Delsarte–Yudin bounds for 44 particles on the sphere S³ with the double-Gaussian potential exp(−2.5r²) − 0.25 exp(−0.625r²)

N = 44 classical particles lie on the unit sphere in ℝ⁴, and r is the chord between two. The energy E sums exp(−2.5r²) − 0.25 exp(−0.625r²) over all 946 pairs, and E₀ is its minimum. Particles may coincide.

Bounds are rounded outwards (lower ones down, upper ones up). Gaps and the slack on the trial come from the printed bounds.

Write exp(−2.5r²) − 0.25 exp(−0.625r²) as f(t), with t = x·y = 1 − r²/2. The zonal polynomials of S³ are P₁ = t, P₂ = (4t² − 1)/3, P₃ = 2t³ − t, P₄ = (16t⁴ − 12t² + 1)/5, P₅ = (16t⁵ − 16t³ + 3t)/3, … By the addition theorem, each structure factor S_k = 1 + (1/22) Σ_pairs P_k(t) is a sum of squares. For h = Σ c_k P_k,
E = 968 c₀ − 22 h(1) + Σ_pairs (f − h) + 22 Σ_(k≥1) c_k S_k,
so E₀ ≥ 968 c₀ − 22 h(1) if h ≤ f and c₁, c₂, … ≥ 0. Numerically f = −0.0210 + 0.0869 P₁ + 0.204 P₂ + 0.208 P₃ + 0.143 P₄ + 0.0765 P₅ + 0.0338 P₆ + 0.0128 P₇ + 0.00422 P₈ + … No coefficient with 1 ≤ k ≤ 20 is below −10⁻⁵.

Linear programs find h, and interval arithmetic proves h ≤ f. The dual optimum (uncertified) gives a particle w partners at each contact point t, and its first negative S_k shows the least degree worth trying next.
degree | t (w) with w ≥ 0.01 | f(t) | lower bound | next S_k ≤ −0.002 (k ≤ 20) | seconds
1 | 0.261 (43) | −0.074 | −70.4 | S₂ = −9.4 | 0.01
2 | −1 (6), 0.328 (37) | −0.02, −0.073 | −62.3 | S₃ = −15 | 0.01
3 | −0.52 (20.8), 0.443 (22.2) | −0.037, −0.063 | −47.6 | S₄ = −6.8 | 0.04
4 | −1 (2.9), −0.312 (23.1), 0.534 (17) | −0.02, −0.047, −0.042 | −41.04 | S₅ = −6.5 | 0.03
5 | −0.731 (9.8), −0.075 (20.5), 0.606 (12.7) | −0.029, −0.061, −0.013 | −37.23 | S₆ = −2.9 | 0.05
7 | −0.893 (2.9), −0.518 (12.1), 0.061 (17.2), 0.636 (10.8) | −0.023, −0.037, −0.068, 0.003 | −36.336 | S₁₀ = −2.3 | 0.04
10 | −1 (0.65), −0.784 (4.1), −0.474 (10.8), 0.068 (16.8), 0.637 (10.7) | −0.02, −0.027, −0.039, −0.069, 0.004 | −36.328 | S₁₁ = −2.6 | 0.05
14 | −1 (0.55), −0.882 (1.6), −0.591 (10.2), −0.174 (7.2), 0.114 (13), 0.639 (10.5) | −0.02, −0.024, −0.034, −0.055, −0.071, 0.005 | −36.3125 | S₁₅ = −0.052 | 0.06
20 | −0.987 (0.8), …, −0.39 (0.23), −0.163 (7.2), 0.116 (12.8), 0.639 (10.5) | −0.021, …, −0.043, −0.055, −0.071, 0.005 | −36.3122 | – | 0.07

The best of 300 descents has, numerically, 6 kinds of site (12 + 12 + 6 + 6 + 4 + 4), with t from −1 to 0.708. Its S_k start 0, 0.00036, 0, 0.0032, 0, 0.086, 0, 5.3. Its verified energy gives −36.3122 ≤ E₀ ≤ −36.2185. Random positions average −19.84, so the correlation energy (the amount that the upper bound saves) is 16.38. Relative to the correlation energy, the gap is 209% at degree 1, 159% at 2, 69% at 3, 29% at 4, 6.2% at 5, 0.72% at 7, 0.67% at 10, 0.57% at 14 and 0.57% at 20.

A short certificate is exactly
h = −0.022448 + 0.08186 P₁ + 0.19495 P₂ + 0.1946 P₃ + 0.12785 P₄ + 0.0616 P₅ + 0.0213 P₆ + 0.00429 P₇,
with h ≤ f proved on 21 subintervals. It has h(1) = 0.664002 against f(1) = 0.75, so E₀ ≥ −36.338. Its slack on the trial is 0.120. From unrounded values, the S_k supply 42.7% of that, including S₄ (7.6%) and S₆ (33.8%). The table shares out the rest, assigning the trial's pairs to the nearest local minimum of f − h.
t | P₁, P₂, P₃, P₄, P₅, P₆, P₇ | f | h | pairs | share of slack
−0.893 | −0.893, 0.73, −0.531, 0.321, −0.124, −0.04, 0.155 | −0.023380 | −0.023384 | 28 | 4.3%
−0.519 | −0.519, 0.026, 0.239, −0.214, 0.026, 0.13, −0.138 | −0.036936 | −0.036941 | 254 | 6.6%
0.061 | 0.061, −0.328, −0.061, 0.191, 0.06, −0.13, −0.059 | −0.068160 | −0.068162 | 416 | 19.2%
0.636 | 0.636, 0.206, −0.121, −0.247, −0.181, −0.021, 0.113 | 0.003414 | 0.003413 | 248 | 27.2%

The same h gives E₀ ≥ −0.011224N² − 0.332001N for every N.
N | lower | upper
42 | −33.744 | −33.565
43 | −35.030 | −34.880
44 | −36.338 | −36.2185
45 | −37.669 | −37.559
46 | −39.023 | −38.882